The transverse-field Ising model on a 13-site fragment of the triangular lattice, at Γ = 1

With Pauli matrices on 13 sites, H = C − Γ Σ Xᵢ and C = Σ J ZᵢZⱼ over 20 bonds:
J = 1 on the path 5–6–…–9, 1–2, 1–5, 2–5, 2–6, 3–4, 3–8, 3–9, 4–9, 5–10, 5–11, 6–11, 8–12, 9–12, 9–13, 10–11, 12–13
Bound the lowest energy E₀.

Bounds are rounded outwards (lower ones down, upper ones up), and the values g(b) are rounded down before they are summed. Errors come from the printed bounds.

C is least, −12, in 2 configurations, such as {2,3,5,7,9,11,12} down, which frustrates 2–5, 3–9, 5–11, 9–12. So −12 − 13×1 = −25 ≤ E₀ ≤ −13, the energy with every X = 1. Give each site half of its bonds' energy, of size at most ½Σ|J|. Xᵢ anticommutes with that, so E₀ ≥ −5×√(1² + 1²) − 4×√(1² + 1.5²) − 2×√(1² + 2²) − 2×√(1² + 2.5²) ≥ −24.140. That ignores frustration. Sharing out only 0.45C, and bounding the rest by C's minimum, E₀ ≥ −0.55×12 − 5×√(1² + 0.45²) − 4×√(1² + 0.675²) − 2×√(1² + 0.9²) − 2×√(1² + 1.125²) ≥ −22.611.

No off-diagonal element is positive, so E₀ ≥ min Hψ/ψ over configurations, for any ψ > 0 (Barta). Take ψ = r^(C/2) with r = 0.714. If flipping site i raises C by 2bᵢ, then Hψ/ψ = Σ g(bᵢ) with g(b) = −b/2 − 0.714ᵇ, which is at least −2.686 at b = 5, −2.26 at 4, −1.864 at 3, −1.51 at 2, −1.214 at 1, −1 at 0, −0.901 at −1, −0.962 at −2, −1.248 at −3, −1.848 at −4, −2.89 at −5. The worst configuration at each value of C:
C | configurations | down spins of the worst | Hψ/ψ
−12 | 2 | {2,3,5,7,9,11,12} | 2g(4) + 5g(2) + 6g(1) ≥ −19.354
−10 | 36 | {2,3,5,7,11,12} | g(4) + 2g(3) + 4g(2) + 3g(1) + 2g(0) + g(−1) ≥ −18.571
−8 | 234 | {1,4,6,8,10} | 2g(4) + 4g(2) + 4g(1) + 2g(−1) + g(−2) ≥ −18.18
−6 | 708 | {1,4,5,6,8,10} | g(4) + 2g(3) + 3g(2) + g(1) + 2g(0) + 3g(−1) + g(−2) ≥ −17.397
−4 | 1228 | {2,3,5,7,11} | g(4) + g(3) + 3g(2) + 3g(1) + 2g(0) + g(−2) + 2g(−3) ≥ −17.754
−2 | 1468 | {2,4,5,7,11} | g(4) + 4g(2) + 3g(1) + g(−1) + 2g(−2) + 2g(−3) ≥ −17.263
0 | 1430 | {1,4,6,10} | g(4) + 3g(2) + 3g(1) + g(0) + g(−1) + g(−2) + 2g(−3) + g(−4) ≥ −17.639
2 | 1180 | {2,5,7,11} | g(4) + 3g(2) + 3g(1) + 3g(−2) + 2g(−3) + g(−5) ≥ −18.704
4 | 804 | {1,6,10} | g(4) + 2g(2) + 3g(1) + g(0) + 2g(−2) + 2g(−3) + g(−4) + g(−5) ≥ −19.08
6 | 508 | {1,5,6,10} | 2g(3) + g(2) + 3g(0) + g(−1) + 2g(−2) + 2g(−3) + g(−4) + g(−5) ≥ −18.297
8 | 310 | {1,6} | g(4) + g(2) + g(1) + g(0) + 2g(−1) + 3g(−2) + 2g(−3) + g(−4) + g(−5) ≥ −17.906
10 | 156 | {5} | g(5) + 2g(0) + 2g(−1) + 4g(−2) + 2g(−3) + g(−4) + g(−5) ≥ −17.57
12 | 76 | {1,10} | 2g(2) + 3g(−1) + 3g(−2) + 2g(−3) + 2g(−4) + g(−5) ≥ −17.691
14 | 36 | {2} | g(3) + g(0) + 5g(−2) + 4g(−3) + g(−4) + g(−5) ≥ −17.404
16 | 10 | {7} | g(2) + 6g(−2) + 4g(−3) + 2g(−5) ≥ −18.054
18 | 4 | {1,2,5,6,10,11} | g(0) + 5g(−2) + 4g(−3) + g(−4) + 2g(−5) ≥ −18.43
20 | 2 | {} | 5g(−2) + 4g(−3) + 2g(−4) + 2g(−5) ≥ −19.278
So Barta's bound is E₀ ≥ −19.354.

The eigenvector certifies −16.69815 ≤ E₀ ≤ −16.69814. It has mean X ≈ 0.73, and weight ≈ 0.089 on the 2 minima of C. Optimized Barta and Rayleigh bounds, with sizes counted after symmetry, and errors from that upper end relative to the 3.69814 that it gains below −13:
  log ψ ∝ C (1 parameter): −19.347 (72%) and −16.374 (8.8%)
  a weight per bond (6 parameters): −18.156 (39%) and −16.469 (6.2%)
  + ZᵢZⱼ at distance 2 (13 parameters, 0.2 s): −17.150 (12%) and −16.644 (1.5%)
  + all ZᵢZⱼ (23 parameters, 0.2 s): −17.038 (9.2%) and −16.679 (0.52%)
  + any function of each bᵢ (29 parameters, 0.3 s): −16.901 (5.5%) and −16.687 (0.30%)
Minimizing ⟨H⟩ subject only to ⟨O†O⟩ ≥ 0 needs no enumeration. It gives −17.232 (14%; 74 moments) with O spanned by 1 and single Paulis, −17.232 (14%; 154 moments) with bond ZZ too and −16.749 (1.4%; 941 moments, 0.9 s) with all bond strings.

The two simple lower bounds at other fields, each retuned, with wC shared out among the sites and the rest bounded by C's minimum:
Γ | w | anticommutation ≥ | r | Barta ≥ | E₀ ≤
0.25 | 0.1 | −14.66 | 0.515 | −13.14 | −12.28
3 | 1 | −44.25 | 0.8635 | −42.07 | −40.42
10 | 1 | −131.71 | 0.9528 | −131.06 | −130.47